Bounds along a uniform stretch of LiHeH₂⁵⁺ (line)

Two electrons move in the continuum around fixed nuclei: Li, H(1), H(2) and He lie on a line in that order, with spacing R. In atomic units Ĥ = h₁ + h₂ + 1/r₁₂ + 10.5/R, with h = −∇²/2 − 3/r_Li − 1/r_H(1) − 1/r_H(2) − 2/r_He, and the last term of Ĥ is the Coulomb energy among the centres. A third electron is also added, with its own h and repulsions. The point group is C∞v, of whose rotations about the z axis only multiples of 45° are used to sort the states. Enclose the lowest singlet, triplet, doublet and quartet at R = 0.8, 1.25 and 2.5, and the two-electron levels between those sizes.

Bounds are rounded outwards (lower ones down, upper ones up), with a²L rounded down and the tangents' coefficients up. Gaps come from the printed numbers.

Certified lower bounds on the lowest few levels of h are:

R | 1σ | 2σ | 3σ | 4σ | 1π
0.8 | −7.334 | −5.512 | −4.133 | −2.806 | −3.412
1.25 | −6.267 | −4.223 | −3.713 | −2.653 | −2.746
2.5 | −5.384 | −3.016 | −2.519 | −2.200 | −1.980

The electrons' repulsion is positive, so filling those levels gives a lower bound, called bare. Bazley's bound restores part of the repulsion, by the Cauchy–Schwarz inequality 1/r₁₂ ≥ (Q r₁₂ Q)⁻¹ on a set Q of orbital pairs. Correlated Gaussians give the upper bound. If that lies below Bazley's bound ρ on the next level of the same symmetry (or a later one, if several are treated together), their residual, weighted by the inverse kinetic energy, gives a third lower bound (Temple and Lehmann). The lowest singlet has no node and so is totally symmetric, while for other spins the lower bounds are taken over every symmetry and Gaussians are tried in the likeliest. The leading configurations' weights are uncertified. These first tables omit the Coulomb energy among the centres, and give in brackets the gap to the upper bound as a share of the trial function's mean electron repulsion W.

R | lowest singlet found | W | bare | Bazley | ρ | best enclosure
0.8 | ¹Σ⁺ (1σ)² 91%, 1σ 2σ 7% | 1.410 | −14.668 | −13.164 (9.6%) | −12.173 | [−13.028303, −13.028135] (0.012%)
1.25 | ¹Σ⁺ (1σ)² 95% | 1.504 | −12.534 | −11.005 (10%) | −10.145 | [−10.8502136, −10.8501688] (0.0030%)
2.5 | ¹Σ⁺ (1σ)² 96% | 1.563 | −10.768 | −9.197 (11%) | −8.265 | [−9.0195413, −9.0195094] (0.0020%)

R | lowest triplet found | W | bare | Bazley | ρ | best enclosure
0.8 | ³Σ⁺ 1σ 2σ 98% | 0.550 | −12.846 | −12.279 (3.9%) | −10.768 | [−12.257807, −12.257681] (0.023%)
1.25 | ³Σ⁺ 1σ 2σ 96%, 1σ 3σ 3% | 0.321 | −10.490 | −10.152 (1.8%) | −9.422 | [−10.146361, −10.146191] (0.053%)
2.5 | ³Σ⁺ 1σ 2σ over 99% | 0.135 | −8.400 | −8.265 (14%) | −7.518 | [−8.2456194, −8.2456034] (0.012%)

R | lowest doublet found | W | bare | Bazley | ρ | best enclosure
0.8 | ²Σ⁺ | 2.626 | −20.180 | −17.501 (6.9%) | −16.146 | [−17.3348, −17.3202] (0.56%)
1.25 | ²Σ⁺ | 2.146 | −16.757 | −14.569 (7.6%) | −13.605 | [−14.41474, −14.40566] (0.42%)
2.5 | ²Σ⁺ | 1.834 | −13.784 | −11.943 (9.9%) | −11.065 | [−11.76237, −11.76113] (0.068%)

R | lowest quartet found | W | bare | Bazley | ρ | best enclosure
0.8 | ⁴Σ⁺ | 1.927 | −16.979 | −15.050 (3.8%) | −14.052 | [−15.0005, −14.9762] (1.3%)
1.25 | ⁴Σ⁺ | 1.370 | −14.203 | −12.825 (2.2%) | −11.756 | [−12.8089, −12.7954] (0.99%)
2.5 | ⁴Σ⁺ | 0.741 | −10.919 | −10.159 (4.2%) | −9.848 | [−10.1566, −10.1276] (3.9%)

R | triplet − singlet with Bazley's bounds | with the best
0.8 | [0.749135, 0.906319] | [0.770328, 0.770622]
1.25 | [0.6981688, 0.858809] | [0.7038078, 0.7040226]
2.5 | [0.7545094, 0.9513966] | [0.7738900, 0.7739379]

Scaling lengths by R turns R²Ĥ into a kinetic energy plus R times a fixed potential, so for the total energy R²E is concave. At each size a, adding the centres' unrounded energy gives totals L ≤ E ≤ U. Chords of a²L bound R²E from below, and the trial function, of kinetic energy T, gives the tangent a²T + a(U − T)R from above. U is raised by 0.0001, which covers the rounding of T for R ≥ a/2.

a | singlet [L, U] | T | a²L | tangent | halfway to the next size
0.8 | [0.0966, 0.0970] | 6.9580 | 0.0618 | 4.4532 − 5.4888R | E(1.025) ∈ [−1.80, −1.11]
1.25 | [−2.4503, −2.4500] | 7.0487 | −3.8286 | 11.0136 − 11.8733R | E(1.875) ∈ [−4.9, −3.1]
2.5 | [−4.8196, −4.8194] | 7.2586 | −30.1225 | 45.3663 − 30.1950R | —

a | triplet [L, U] | T | a²L | tangent | halfway to the next size
0.8 | [0.8671, 0.8675] | 6.8081 | 0.5549 | 4.3572 − 4.7524R | E(1.025) ∈ [−1.04, −0.48]
1.25 | [−1.7464, −1.7460] | 6.2140 | −2.7288 | 9.7094 − 9.9500R | E(1.875) ∈ [−4.0, −2.5]
2.5 | [−4.0457, −4.0455] | 6.4555 | −25.2857 | 40.3469 − 26.2525R | —